Single positivity conditions for spinless fermions on a graph of five sites and eight bonds

The c are fermion operators, and n = c†c. There are N particles. Enclose the lowest eigenvalue E₀ of
  (a) H = 6n₁n₂ + 6n₁n₃ + 4n₂n₃ + 4n₂n₄ + 4n₂n₅ + 4n₃n₄ + 4n₃n₅ + 4n₄n₅ − (c†₁c₂ + c†₁c₃ − c†₂c₃ + c†₂c₄ + c†₂c₅ + c†₃c₄ + c†₃c₅ + c†₄c₅ + h.c.); N = 2
  (b) H = 6n₁n₂ + 6n₁n₃ + 6n₂n₃ + 6n₂n₄ + 6n₂n₅ + 6n₃n₄ + 6n₃n₅ + 6n₄n₅ + (c†₁c₂ + c†₁c₃ + c†₂c₃ − c†₂c₄ − c†₂c₅ − c†₃c₄ − c†₃c₅ − c†₄c₅ + h.c.); N = 2

Bounds are rounded outwards (lower ones down, upper ones up). Percentages come from the rounded numbers as printed.

(a) H is unchanged by complex conjugation and the site permutations (2 3) and (4 5). Average the ground state over the group that these generate, and write ≃ between operators that then have equal means. Then H ≃ −4c†₁c₂ + 2c†₂c₃ − 8c†₂c₄ − 2c†₄c₅ + 12n₁n₂ + 4n₂n₃ + 16n₂n₄ + 4n₄n₅. The aim is to write this as a constant plus positive multiples of operators P with ⟨P⟩ ≥ 0. Below, |A|² is A†A. The standard conditions D, Q and G are A†A for A made of cc, c†c† and c†c, while T1 and T2 are A†A + AA† for ccc and c†cc.

With inequalities on single sites and bonds, the operators are
  P₁ = 2 − Σn ≃ 2 − n₁ − 2n₂ − 2n₄ (mean 0)
  P₂ = n₁n₂ (D)
  P₃ = |n₁(1 − n₂) − c†₁c₂|² = n₁ + n₂ − 2n₁n₂ − (c†₁c₂ + h.c.) ≃ n₁ + n₂ − 2c†₁c₂ − 2n₁n₂
  P₄ = |2n₁(1 − n₂) − c†₁c₂|² = 4n₁ + n₂ − 5n₁n₂ − (2c†₁c₂ + h.c.) ≃ 4n₁ + n₂ − 4c†₁c₂ − 5n₁n₂
  P₅ = n₂n₃ (D)
  P₆ = (1 − n₂)(1 − n₃) = 1 − n₂ − n₃ + n₂n₃ ≃ 1 − 2n₂ + n₂n₃ (Q)
  P₇ = |n₂(1 − n₃) + c†₂c₃|² = n₂ + n₃ − 2n₂n₃ + (c†₂c₃ + h.c.) ≃ 2n₂ + 2c†₂c₃ − 2n₂n₃
  P₈ = n₂n₄ (D)
  P₉ = |n₂(1 − n₄) − c†₂c₄|² = n₂ + n₄ − 2n₂n₄ − (c†₂c₄ + h.c.) ≃ n₂ + n₄ − 2c†₂c₄ − 2n₂n₄
  P₁₀ = n₄n₅ (D)
  P₁₁ = |n₄(1 − n₅) − c†₄c₅|² = n₄ + n₅ − 2n₄n₅ − (c†₄c₅ + h.c.) ≃ 2n₄ − 2c†₄c₅ − 2n₄n₅
Then 4H ≃ 12P₁ + 66P₂ + 4P₃ + 2P₄ + 21P₅ + 3P₆ + 4P₇ + 96P₈ + 16P₉ + 24P₁₀ + 4P₁₁ − 27, so E₀ ≥ −27/4 = −6.75.

Allowing triangles and tetrahedra too, the new operators are
  P₁₂ = Σn − 2 ≃ −2 + n₁ + 2n₂ + 2n₄ (mean 0)
  P₁₃ = |2c†₁ + c†₂ + c†₃|² = 6 − 4n₁ − n₂ − n₃ − (2c†₁c₂ + 2c†₁c₃ + c†₂c₃ + h.c.) ≃ 6 − 4n₁ − 2n₂ − 8c†₁c₂ − 2c†₂c₃
  P₁₄ = |c₂ + c₃ − c₄|² = n₂ + n₃ + n₄ + (c†₂c₃ − c†₂c₄ − c†₃c₄ + h.c.) ≃ 2n₂ + n₄ + 2c†₂c₃ − 4c†₂c₄
  P₁₅ = |c₂ − c₃ + c₄ − c₅|² = n₂ + n₃ + n₄ + n₅ − (c†₂c₃ − c†₂c₄ + c†₂c₅ + c†₃c₄ − c†₃c₅ + c†₄c₅ + h.c.) ≃ 2n₂ + 2n₄ − 2c†₂c₃ − 2c†₄c₅
  P₁₆ = (n₂ + n₃ + n₄ + n₅ − 1)(n₂ + n₃ + n₄ + n₅ − 2) = 2 − 2n₂ − 2n₃ − 2n₄ − 2n₅ + 2n₂n₃ + 2n₂n₄ + 2n₂n₅ + 2n₃n₄ + 2n₃n₅ + 2n₄n₅ ≃ 2 − 4n₂ − 4n₄ + 2n₂n₃ + 8n₂n₄ + 2n₄n₅ (consecutive integers)
Then 2H ≃ 24P₂ + 2P₁₀ + P₁₁ + 4P₁₂ + P₁₃ + 4P₁₄ + P₁₅ + 4P₁₆ − 6, so E₀ ≥ −3.

For an upper bound, take the state (unnormalized; a ket lists its sites' occupations, and its own creation operators stand in the order of those sites):
  |11000⟩ + |10100⟩ + 5|10010⟩ + 5|10001⟩ + |01010⟩ + |01001⟩ + |00110⟩ + |00101⟩ on sites 1, 2, 3, 4 and 5, with ⟨c†₁c₂⟩ = ⟨c†₁c₃⟩ = 5/28, ⟨c†₂c₃⟩ = 3/56, ⟨c†₂c₄⟩ = ⟨c†₂c₅⟩ = ⟨c†₃c₄⟩ = ⟨c†₃c₅⟩ = 5/56, ⟨c†₄c₅⟩ = 27/56, ⟨n₁n₂⟩ = ⟨n₁n₃⟩ = ⟨n₂n₄⟩ = ⟨n₂n₅⟩ = ⟨n₃n₄⟩ = ⟨n₃n₅⟩ = 1/56, ⟨n₂n₃⟩ = ⟨n₄n₅⟩ = 0
This gives −4·(5/28) + 2·(3/56) − 8·(5/56) − 2·(27/56) = −16/7 from the hopping and 28·(1/56) = 1/2 from the interaction. So ⟨H⟩ = −25/14 ≤ −1.7857.

Hence −3 ≤ E₀ ≤ −1.7857, a gap of 53% of the energy that the trial state gains by hopping (2.286). Numerically (uncertified) E₀ ≈ −1.7994, so the lower bound has 99% of the slack.

(b) Average as before. Then H ≃ 4c†₁c₂ + 2c†₂c₃ − 8c†₂c₄ − 2c†₄c₅ + 12n₁n₂ + 6n₂n₃ + 24n₂n₄ + 6n₄n₅.

With inequalities on single sites and bonds, the operators are
  P₁ = 2 − Σn ≃ 2 − n₁ − 2n₂ − 2n₄ (mean 0)
  P₂ = n₁n₂ (D)
  P₃ = |n₁(1 − n₂) + c†₁c₂|² = n₁ + n₂ − 2n₁n₂ + (c†₁c₂ + h.c.) ≃ n₁ + n₂ + 2c†₁c₂ − 2n₁n₂
  P₄ = |2n₁(1 − n₂) + c†₁c₂|² = 4n₁ + n₂ − 5n₁n₂ + (2c†₁c₂ + h.c.) ≃ 4n₁ + n₂ + 4c†₁c₂ − 5n₁n₂
  P₅ = n₂n₃ (D)
  P₆ = (1 − n₂)(1 − n₃) = 1 − n₂ − n₃ + n₂n₃ ≃ 1 − 2n₂ + n₂n₃ (Q)
  P₇ = |n₂(1 − n₃) + c†₂c₃|² = n₂ + n₃ − 2n₂n₃ + (c†₂c₃ + h.c.) ≃ 2n₂ + 2c†₂c₃ − 2n₂n₃
  P₈ = n₂n₄ (D)
  P₉ = |n₂(1 − n₄) − c†₂c₄|² = n₂ + n₄ − 2n₂n₄ − (c†₂c₄ + h.c.) ≃ n₂ + n₄ − 2c†₂c₄ − 2n₂n₄
  P₁₀ = n₄n₅ (D)
  P₁₁ = |n₄(1 − n₅) − c†₄c₅|² = n₄ + n₅ − 2n₄n₅ − (c†₄c₅ + h.c.) ≃ 2n₄ − 2c†₄c₅ − 2n₄n₅
Then 4H ≃ 12P₁ + 66P₂ + 4P₃ + 2P₄ + 29P₅ + 3P₆ + 4P₇ + 128P₈ + 16P₉ + 32P₁₀ + 4P₁₁ − 27, so E₀ ≥ −27/4 = −6.75.

Allowing triangles and tetrahedra too, the new operators are
  P₁₂ = Σn − 2 ≃ −2 + n₁ + 2n₂ + 2n₄ (mean 0)
  P₁₃ = |2c†₁ − c†₂ − c†₃|² = 6 − 4n₁ − n₂ − n₃ + (2c†₁c₂ + 2c†₁c₃ − c†₂c₃ + h.c.) ≃ 6 − 4n₁ − 2n₂ + 8c†₁c₂ − 2c†₂c₃
  P₁₄ = n₁n₂n₃ + (1 − n₁)(1 − n₂)(1 − n₃) = 1 − n₁ − n₂ − n₃ + n₁n₂ + n₁n₃ + n₂n₃ ≃ 1 − n₁ − 2n₂ + 2n₁n₂ + n₂n₃ (T1)
  P₁₅ = |c₂ + c₃ − c₄|² = n₂ + n₃ + n₄ + (c†₂c₃ − c†₂c₄ − c†₃c₄ + h.c.) ≃ 2n₂ + n₄ + 2c†₂c₃ − 4c†₂c₄
  P₁₆ = |c₂ + 2c₃ − c₄|² = n₂ + 4n₃ + n₄ + (2c†₂c₃ − c†₂c₄ − 2c†₃c₄ + h.c.) ≃ 5n₂ + n₄ + 4c†₂c₃ − 6c†₂c₄
  P₁₇ = |c₂ − c₃ + c₄ − c₅|² = n₂ + n₃ + n₄ + n₅ − (c†₂c₃ − c†₂c₄ + c†₂c₅ + c†₃c₄ − c†₃c₅ + c†₄c₅ + h.c.) ≃ 2n₂ + 2n₄ − 2c†₂c₃ − 2c†₄c₅
  P₁₈ = (n₂ + n₃ + n₄ + n₅ − 1)(n₂ + n₃ + n₄ + n₅ − 2) = 2 − 2n₂ − 2n₃ − 2n₄ − 2n₅ + 2n₂n₃ + 2n₂n₄ + 2n₂n₅ + 2n₃n₄ + 2n₃n₅ + 2n₄n₅ ≃ 2 − 4n₂ − 4n₄ + 2n₂n₃ + 8n₂n₄ + 2n₄n₅ (consecutive integers)
Then 26H ≃ 256P₂ + 112P₈ + 38P₁₀ + 5P₁₁ + 80P₁₂ + 13P₁₃ + 28P₁₄ + 28P₁₅ + 16P₁₆ + 21P₁₇ + 64P₁₈ − 74, so E₀ ≥ −37/13 ≥ −2.8462.

For an upper bound, take the state:
  2|11000⟩ + 2|10100⟩ + 7|10010⟩ + 7|10001⟩ − |01010⟩ − |01001⟩ − |00110⟩ − |00101⟩ on sites 1, 2, 3, 4 and 5, with ⟨c†₁c₂⟩ = ⟨c†₁c₃⟩ = −7/55, ⟨c†₂c₃⟩ = 3/55, ⟨c†₂c₄⟩ = ⟨c†₂c₅⟩ = ⟨c†₃c₄⟩ = ⟨c†₃c₅⟩ = 7/55, ⟨c†₄c₅⟩ = 51/110, ⟨n₁n₂⟩ = ⟨n₁n₃⟩ = 2/55, ⟨n₂n₃⟩ = ⟨n₄n₅⟩ = 0, ⟨n₂n₄⟩ = ⟨n₂n₅⟩ = ⟨n₃n₄⟩ = ⟨n₃n₅⟩ = 1/110
This gives 4·(−7/55) + 2·(3/55) − 8·(7/55) − 2·(51/110) = −129/55 from the hopping and 12·(2/55) + 24·(1/110) = 36/55 from the interaction. So ⟨H⟩ = −93/55 ≤ −1.6909.

Hence −2.8462 ≤ E₀ ≤ −1.6909, a gap of 49% of the energy that the trial state gains by hopping (2.345). Numerically E₀ ≈ −1.7180, so the lower bound has 98% of the slack.